The Neumann gap of a polyomino of 18 squares

· · · A · · ·
B C · D · · ·
E F G H I · ·
J K L M N O P
Q · R · · · ·

With ∂ψ/∂n = 0 on the boundary of these 18 unit squares, the continuum −∇² has λ₁ = 0. Bound λ₂. Where is its eigenfunction steepest?

Bounds are rounded outwards (lower ones down, upper ones up). Widths come from the printed bounds.

Let m be the mean of ψ on a square. Over adjacent pairs, Σ(m − m′)² ≤ ∫|∇ψ|², and the variance within the squares is at most ∫|∇ψ|²/π². Adding the variances between and within them gives 1/λ₂ ≤ 1/a + 1/π², where a is the gap of the squares' graph Laplacian.

Dropping BE, EJ, FK, HM and IN leaves a tree. Join every pair of squares by its path. By Cauchy–Schwarz, 18/a is at most the largest total length of the paths through one link.

link | smaller side | sizes | each side's summed distances to it | total length
GL | ABCDEFGHI | 9, 9 | 16, 17 | 9×9 + 9×16 + 9×17 = 378
LM | MNOP | 4, 14 | 6, 32 | 4×14 + 14×6 + 4×32 = 268
FG | BCEF | 4, 14 | 4, 34 | 4×14 + 14×4 + 4×34 = 248
GH | ADHI | 4, 14 | 4, 34 | 4×14 + 14×4 + 4×34 = 248
MN | NOP | 3, 15 | 3, 46 | 3×15 + 15×3 + 3×46 = 228
KL | JKQ | 3, 15 | 3, 36 | 3×15 + 15×3 + 3×36 = 198
NO | OP | 2, 16 | 1, 61 | 2×16 + 16×1 + 2×61 = 170
JK | JQ | 2, 16 | 1, 51 | 2×16 + 16×1 + 2×51 = 150
CF | BC | 2, 16 | 1, 49 | 2×16 + 16×1 + 2×49 = 146
DH | AD | 2, 16 | 1, 49 | 2×16 + 16×1 + 2×49 = 146
OP | P | 1, 17 | 0, 77 | 17 + 77 = 94
JQ | Q | 1, 17 | 0, 67 | 17 + 67 = 84
AD | A | 1, 17 | 0, 65 | 17 + 65 = 82
BC | B | 1, 17 | 0, 65 | 17 + 65 = 82
EF | E | 1, 17 | 0, 51 | 17 + 51 = 68
HI | I | 1, 17 | 0, 51 | 17 + 51 = 68
LR | R | 1, 17 | 0, 41 | 17 + 41 = 58

So a ≥ 1/21 and λ₂ ≥ 0.0473. The full Laplacian has the diagonal (1, 2, 2, 2, 3, 4, 3, 4, 2, 3, 3, 4, 3, 3, 2, 1, 1, 1). With 0.163 taken off it, the pivots are 0.837, 1.84, 1.29, 0.642, 2.06, 2.08, 2.36, 1.86, 1.30, 2.06, 1.25, 1.70, 0.543, −3.58, 2.12, 0.364, 0.019, 0.215. Only N's is negative, so a > 0.163 and λ₂ ≥ 0.160. From above, try a bilinear ψ with these corner values:

  ·   ·   ·   9   9   ·   ·   ·
−13 −12 −12   8   8   ·   ·   ·
−13 −12  −8   4   8  10   ·   ·
−13 −11  −6   1   8  14  21  23
−14 −12  −5   0   8  15  21  23
−14 −15  −2  −3   ·   ·   ·   ·

Summed from A to R, ∫|∇ψ|² = (6 + 6 + 64 + 64 + 16 + 136 + 568 + 204 + 136 + 30 + 220 + 220 + 340 + 256 + 256 + 24 + 24 + 60)/6 = 1315/3, ∫ψ² = (2604 + 5628 + 4384 + 1792 + 5410 + 3148 + 460 + 1092 + 3664 + 5640 + 2710 + 334 + 820 + 4684 + 11470 + 17436 + 6816 + 246)/36 = 39169/18 and ∫ψ = −1. Without its mean, ψ gives λ₂ ≤ 0.202. On triangles of diameter h, Crouzeix–Raviart elements with Liu's correction, and conforming linear ones, give these lower and upper bounds:

h | edges | lower | upper | width/upper | time
1 | 122 | 0.170 | 0.204 | 17% | 7 ms
1/2 | 460 | 0.179 | 0.193 | 7.3% | 10 ms
1/4 | 1784 | 0.1834 | 0.1886 | 2.8% | 30 ms
1/8 | 7024 | 0.1849 | 0.1870 | 1.1% | 0.2 s (also bounding λ₃ to λ₆)

As the last mesh also gives λ₃ ≥ 0.349, the level is simple. An accurate trial state spends these percentages of its kinetic energy in each square, uncertified:

 ·  ·  · <1  ·  ·  ·
<1  2  ·  2  ·  ·  ·
 1  8 17  9  4  ·  ·
 2  9 10 13 11  9  1
 1  ·  1  ·  ·  ·  ·

G, M and N take 41% of it, on 17% of the area.